Bounds on the strength of the ¹A₁ → ¹B₂ line of pyrazinium

Pyrazinium, C₄H₅N₂⁺, is the planar ring NH–CH–CH–N–CH–CH, numbered 1 to 6 in that order. The ring atoms lie on a circle in the yz plane, with z pointing from its centre to N1 and numbers increasing from +z towards +y, and outside bonds are radial. Its bonds, and their symmetric copies, are N1–C2 = 1.34, C2–C3 = 1.40, C3–N4 = 1.33, N–H = 1.01 and C–H = 1.09 Å. Ĥ is the Coulomb Hamiltonian of 6 π electrons (36 more are frozen) in 6 orbitals: π₁² π₂² π₃² of Hartree–Fock (RHF) in cc-pVDZ, and the 3 virtual π combinations closest to the STO-3G space. Its rounded integrals define a finite-basis problem, not the continuum one. Energies are in mEh, with totals counted from E(RHF) = −263.053 Eh. The Fock levels are π₁ −824 (48% on N1), π₂ −671 (42% on N4), π₃ −569 (27% each on C2 and C6), π₄ −73 (29% on N4), π₅ −3 (27% each on C3 and C5) and π₆ 200. Percentages are uncertified weights of orbitals on atoms and, below, of vectors in excitations i → a of the RHF determinant (only the largest are listed). The active orbitals are then relaxed to minimize the mean energy of the two states below (CASSCF), and keep their names.

ψ₀ is the lowest of 95 ¹A₁ states and ψ₁ the lowest of 80 ¹B₂ states (in C₂v), ω above it. Bound T = |⟨ψ₁|Σy|ψ₀⟩|, with the sum over electrons, in bohr, and this component's oscillator strength f = ⅔ωT² (ω in Eh), given sharp floors under the next level of each symmetry. The trial pairs φ₀, φ₁ start from the determinant with RHF's occupations and its best combination of single excitations (rank 0/1), and are improved by the Ritz method in their Krylov spaces. Bounds are rounded outwards. Widths are taken from the printed bounds; other table entries, intermediate steps and diagnostics use unrounded values.

As an exception, the bounds on f come from the printed ones on T and ω. The sines s₀ and s₁ and the margin e are rounded up, and the percentage after “at least” down.

ψ₁ is 62% π₃ → π₄, 16% π₂ → π₅ and 4.8% π₁ π₃ → π₄². The second levels, rounded down and proved by untimed Cholesky factorizations, are β = 222 for ¹A₁ (30% π₂ → π₄) and 237 for ¹B₂ (30% π₃² → π₄ π₅). Filling the highest eigenvalues of y in these orbitals, 2.25, 2.19 and 0, with 6 electrons gives ‖Σy‖ ≤ 8.9.

A trial state with mean energy E and spread σ is within an angle tan θ ≤ σ/(β − E) of its target; call the resulting sines s₀ and s₁. Let t = |⟨φ₁|Σy|φ₀⟩|, and let Δ_j = √(‖Σy φ_j‖² − t²) be the size of whatever else the operator makes of φ_j. Splitting each ψ along and across its φ, Cauchy–Schwarz puts T within e = s₁Δ₀ + s₀Δ₁ + s₀s₁‖Σy‖ of t cos θ₀ cos θ₁.

At Krylov 6, tan θ₀ ≤ 6.039/(222 + 76.74) and tan θ₁ ≤ 12.50/(237 − 109.64), so s₀ = 0.0203 and s₁ = 0.0978. There t = 0.9947, Δ₀ = 1.88 (62% π₂ → π₅ and 19% π₃ → π₄) and Δ₁ = 1.89 (40% π₃² → π₄² and 17% π₁ → π₄). So e = 0.0978×1.88 + 0.0203×1.89 + 0.0203×0.0978×8.9 ≈ 0.240, and T lies between 0.9950×0.9947 − e and 0.9947 + e, in [0.74, 1.24]. Temple's corrections σ²/(β − E) are 0.122 and 1.23, which put ω in [185.1, 186.5] about E₁ − E₀ = 186.38.
trial pair | dimensions | ms | t | Δ₀ | Δ₁ | s₀ | s₁ | T | ω | f
rank 0/1 | 1/4 | 0.4 | 1.432 | 2.33 | 2.77 | no bound, as E > β | – | – | – | –
Krylov 2 | 2/2 | 0.4 | 1.222 | 1.98 | 2.13 | 0.343 | 0.785 | [0, 5.9] | [24, 233] | [0, 5.5]
Krylov 4 | 4/4 | 0.9 | 1.066 | 1.86 | 1.91 | 0.0969 | 0.263 | [0.1, 2.0] | [177, 190] | [0, 0.51]
Krylov 6 | 6/6 | 1 | 0.9947 | 1.88 | 1.89 | 0.0203 | 0.0978 | [0.74, 1.24] | [185.1, 186.5] | [0.06, 0.20]
Krylov 8 | 8/8 | 2 | 0.9548 | 1.91 | 1.87 | 0.00616 | 0.0381 | [0.86, 1.05] | [185.97, 186.18] | [0.091, 0.137]
Krylov 12 | 12/12 | 3 | 0.9406 | 1.92 | 1.87 | 0.000316 | 0.00623 | [0.928, 0.954] | [186.125, 186.131] | [0.1068, 0.1130]
Krylov 16 | 16/16 | 3 | 0.9408 | 1.92 | 1.87 | 1.90×10⁻⁵ | 0.00106 | [0.9387, 0.9429] | [186.129, 186.130] | [0.10933, 0.11033]

At Krylov 16, 98% of e comes from the upper state's angle alone; the upper state is 128 below its β, and the lower one 299. T's interval, of first order in the errors, is 0.45% of its middle wide, while ω's, of second order, is 0.00054%. This space has no diffuse or outer correlating orbitals, so the real line can lie far from the model's. The starting pair gives f = 0.327, at least 196% too high.